O(3) quantum rotors on the Shastry–Sutherland lattice

Each site of the infinite Shastry–Sutherland lattice (a square lattice with orthogonal diagonals in every second square) has a unit vector n with 3 components, whose squared angular momentum L² has levels l(l + 1). A site has 4 square bonds and 1 diagonal bond.
H = ½ Σ L_i² − ½ Σ_square n_i·n_j − Σ_diagonal n_i·n_j.
Bound the ground-state energy per site, e.

Bounds are rounded outwards (lower ones down, upper ones up). Gaps come from the printed bounds.

Write the coupling as −(3/2)n·γn, where the matrix γ has 1/6 on square bonds and 1/3 on diagonal bonds. Then −1 ≤ γ ≤ 1, and dropping L² gives e ≥ −3/2. Next give each bond the share |γ_ij| of its ends' kinetic energy. Its ground state is rotation invariant, and there it is |γ_ij| times the pendulum L² − 3 cos θ, with cos θ = n_i·n_j, which is tridiagonal on the zonal harmonics C_l, since cos θ C_l = ((l + 1)C_(l+1) + l C_(l−1))/(2l + 1). Its off-diagonal entries are negative, so putting any positive numbers in place of the C_l bounds it by the least ratio of a row's value to its C_l. Successive ratios C_l/C_(l−1) = 0.365, 0.175, 0.113, 1, 1, … give at least −1.095. The shares add up to ½ per site, so e ≥ −0.548.

Completing a square gives L_i² ≥ div F_i − F_i² for any tangent field F_i. For a matrix B = b(γ), let F_i be the part of (Bn)_i tangent to the sphere, and s = n_i·(Bn)_i. Then L_i² ≥ 2(B_ii − s) + s² − (Bn)_i², and s² − 2s ≥ −1. What is left of H is a quadratic form in unit vectors, which its extreme eigenvalue bounds, so
e ≥ tr b − 1/2 − ½ max(b² + 3γ),
with the trace taken per site and the maximum over −1 ≤ γ ≤ 1. Closed walks, with steps u = 1/6 and v = 1/3, give tr γ² = 4u² + v² = 2/9, tr γ³ = 6u²v = 1/18, tr γ⁴ = 36u⁴ + 16u²v² + v⁴ = 29/324, tr γ⁵ = 120u⁴v + 20u²v³ = 25/486 and tr γ⁶ = 400u⁶ + 360u⁴v² + 36u²v⁴ + v⁶ = 155/2916, while tr γ = 0.
b = 1.574 − 0.953γ has tr b = 1.574 and b² + 3γ = 2.477476 − 0.000044γ + 0.908209γ² ≤ 3.3858, so e ≥ −0.619.
b = 1.747 − 0.974γ − 0.456γ² has tr b ≈ 1.64567 and b² + 3γ = 3.052009 − 0.403156γ − 0.644588γ² + 0.888288γ³ + 0.207936γ⁴ ≤ 3.1006, so e ≥ −0.405.
b = 1.75 − 0.881γ − 0.391γ² − 0.222γ³ has tr b ≈ 1.65078 and b² + 3γ = 3.0625 − 0.0835γ − 0.592339γ² − 0.088058γ³ + 0.544045γ⁴ + 0.173604γ⁵ + 0.049284γ⁶ ≤ 3.0656, so e ≥ −0.383.
The spherical model's b = √(3 − 3γ) has tr b ≥ 1.6613 by Gauss quadrature, so e ≥ −0.339, which is the spin-wave energy less 1/2.

From above, independent rotors with |ψ|² = exp(κ cos θ) have ⟨cos θ⟩ = m(κ) = coth κ − 1/κ and energy ¼κm − (3/2)m². At κ = 2.6, m = 0.6265 and e ≤ −0.181. If |ψ|² is the distribution of the directions of correlated Gaussian vectors, the bound is only −0.151.

The table collects the lower bounds, by the degree of b. Gaps to −0.181 are relative to the best trial state's |e|, 0.181.
method | e ≥ | gap | seconds
single bonds | −0.548 | 203% | –
degree 1 | −0.619 | 242% | 0.005
degree 2 | −0.405 | 124% | 0.008
degree 3 | −0.383 | 112% | 0.01
degree 5 | −0.351 | 94% | 0.02
degree 8 | −0.342 | 89% | 0.07
square root | −0.339 | 87% | 0.1
So −0.339 ≤ e ≤ −0.181. Second-order perturbation theory gives −(2 × 1/4 + 1/2 × 1)/6 ≈ −0.167, above a trial state. Spin waves give −3/2 + 1.661 ≈ 0.16, above a trial state.

With N components, the coupling scaled as N(N − 1), and the better lower bound's gap relative to the size of the upper bound:
N | factor | e ≥ (bonds) | e ≥ (square root) | e ≤ | state | gap
2 | 1/3 | −0.190 | −0.146 | −0.070 | product | 109%
5 | 10/3 | −1.77 | −0.94 | −0.58 | Gaussian | 62%
9 | 12 | −6.22 | −2.99 | −2.30 | Gaussian | 30%
16 | 40 | −20.47 | −9.33 | −8.06 | Gaussian | 16%
32 | 496/3 | −83.86 | −37.02 | −34.44 | Gaussian | 7.5%